The 1sσ level of CH⁶⁺ at R = 1.5 bohr

An electron in ℝ³ has H = −½Δ − 6/r_A − 1/r_B in atomic units, with A and B fixed 1.5 apart. In ξ = (r_A+r_B)/1.5 and η = (r_B−r_A)/1.5, 1sσ has axial angular momentum m = 0, no node in ξ and no node in η. We enclose the 1sσ eigenvalue E.

Bounds are rounded outwards (lower ones down, upper ones up). Gaps and percentages come from the printed numbers, unless stated otherwise.

At R = 0 the level is the 1s state of charge 7, at −49/2. At large R, 1sσ becomes A's n = 1 parabolic state with n₁ = 0, n₂ = 0, at −18. The multipole series −18 − 1/R estimates −18.66667, without proof.

With E = −(8/9)p², 2r_Ar_B(H−E) splits into
X = −∂(ξ²−1)∂ + p²(ξ²−1) − 10.5ξ on ξ > 1 and Y = −∂(1−η²)∂ + p²(1−η²) − 7.5η on |η| < 1.
Let α be X's lowest eigenvalue, and β Y's lowest. Both grow with p, and they cancel at the p of 1sσ. So any p and λ with α ≥ λ ≥ −β prove E ≥ −(8/9)p², and the reverse inequalities prove the reverse.

For a lower bound take p = 4.6 and λ = −1.5, and put ν = 10.5/2p = 105/92 and x = 9.2(ξ−1). Expand in Laguerre functions, f = e^(−x/2) Σ cₖLₖ(x). X is the diagonal 18.4(k+1/2) − ν(ν−1) − 10.5, plus D†D with D = x d/dx + x/2 − 13/92. D†D is a sum of squares that link neighbouring k. Dropping the squares that reach k ≥ 2 can only lower X + 1.5. It leaves a diagonal tail ≥ 36.8 and this form, exact in the proof and rounded here:
0.03873c₀² + 18.44c₁² + (0.1413c₀ + c₁)².
Gaussian elimination, here and below on the exact form, gives the pivots 0.0587 (c₀), 19.1 (c₁). Each negative one counts an eigenvalue under λ, and with no negative pivot, α ≥ −1.5.

On series Σ (2l+1)uₗPₗ(η) of Legendre polynomials, Y − 1.5 has the form Σ [(2l+1)(l²+l−9)uₗ² + 7.5(l+1)(uₗ−uₗ₊₁)² + 21.16(l+1)(l+2)(uₗ−uₗ₊₂)²/(2l+3)]. Dropping the squares that reach l ≥ 8 leaves a tail ≥ 63 and this symmetric 8×8 band matrix:
l | diagonal | to l+1 | to l+2 | pivot
0 | 12.61 | −7.5 | −14.11 | 12.6
1 | 26.89 | −15 | −25.39 | 22.4
2 | 72.88 | −22.5 | −36.27 | 32.7
3 | 145.9 | −30 | −47.02 | 43.8
4 | 260.5 | −37.5 | −57.71 | 57.9
5 | 428.9 | −45 | −68.36 | 95.0
6 | 584.2 | −52.5 | – | 213
7 | 825.9 | – | – | 630
With no negative pivot, β ≥ 1.5 and E ≥ −(8/9)(4.6)² ≥ −18.81.

For an upper bound keep every square, but set the coefficients with k ≥ 2 or l ≥ 8 to zero, which can only raise α and β. At p = 4.57, λ = −1.5 and ν = 525/457, X + 1.5 gives
−0.03094c₀² + 18.25c₁² + (0.1488c₀ + c₁)² + (−0.8512c₁)²,
which is about −0.0088 at (c₀, c₁) = (1, 0), so α < −1.5. Y − 1.5 gives Σ [(2l+1)(l²+l−9)uₗ² + 7.5(l+1)(uₗ−uₗ₊₁)² + 20.8849(l+1)(l+2)(uₗ−uₗ₊₂)²/(2l+3)], which is about −4.0 at (u₀, u₁, u₂, u₃, u₄, u₅, u₆, u₇) = (21, 16, 10, 5, 2, 1, 0, 0). So β < 1.5 and E < −18.56.

Keeping N Laguerre and L Legendre terms, and tuning p, gives these bounds on E. The spreads are the distances between the two bounds on α, and on β, at the true p.
N | L | α spread | β spread | lower | upper | gap/(−E) | time
0 | 0 | – | – | −70.1 | none | – | 6 ms
2 | 2 | 4×10⁻⁵ | 14 | −58.6 | −11.7 | 251% | 6 ms
2 | 4 | 4×10⁻⁵ | 3 | −29.3 | −17.5 | 63% | 7 ms
2 | 6 | 4×10⁻⁵ | 0.2 | −19.08 | −18.62 | 2.5% | 7 ms
2 | 8 | 4×10⁻⁵ | 0.003 | −18.6730 | −18.6665 | 0.035% | 6 ms
2 | 10 | 4×10⁻⁵ | 2×10⁻⁵ | −18.66714 | −18.66701 | 0.00070% | 7 ms
3 | 12 | 3×10⁻⁷ | 4×10⁻⁸ | −18.66702869 | −18.66702800 | 3.7×10⁻⁶% | 7 ms
The first row, with no squares, solves 2p + 5.25/p − 27.5625/p² = 18. With long cuts but one whole group of squares omitted, the bound is −46.0 without p²(1−η²) (146% too low), −20.5 without 7.5(1−η) (9.8% too low) and −18.707 without D†D (0.21% too low). The estimate −18.66667 was 0.0019% too high.

Uncertified, the eigenfunctions of X and Y for 1sσ have ⟨ξ⟩ = 1.111, ⟨ξ²⟩ = 1.246, ⟨η⟩ = 0.888 and ⟨η²⟩ = 0.802. So ⟨1/r_A⟩ = (4/3)(1.111 + 0.888)/(1.246 − 0.802) = 6.00, ⟨1/r_B⟩ = (4/3)(1.111 − 0.888)/(1.246 − 0.802) = 0.670. Their unrounded values give ⟨−½Δ⟩ = 18.0 and, by the virial theorem, dE/dR = 0.45.

Changing the number of ξ nodes from 0, cuts that reach a gap of 0.01% before rounding give:
level | ξ, η nodes | p | N | L | E
1sσ | 0, 0 | 4.6 | 2 | 9 | [−18.668, −18.666]
2sσ | 1, 0 | 2.4 | 3 | 7 | [−4.9917, −4.9912]
3sσ | 2, 0 | 1.6 | 5 | 6 | [−2.3316, −2.3314]
4sσ | 3, 0 | 1.2 | 6 | 6 | [−1.3545, −1.3544]
5sσ | 4, 0 | 1.0 | 9 | 6 | [−0.88592, −0.88590]
Written as −49/(2(n−δ)²), their midpoints have the quantum defects δ ≈ −0.146, −0.215, −0.242, −0.253 and −0.259.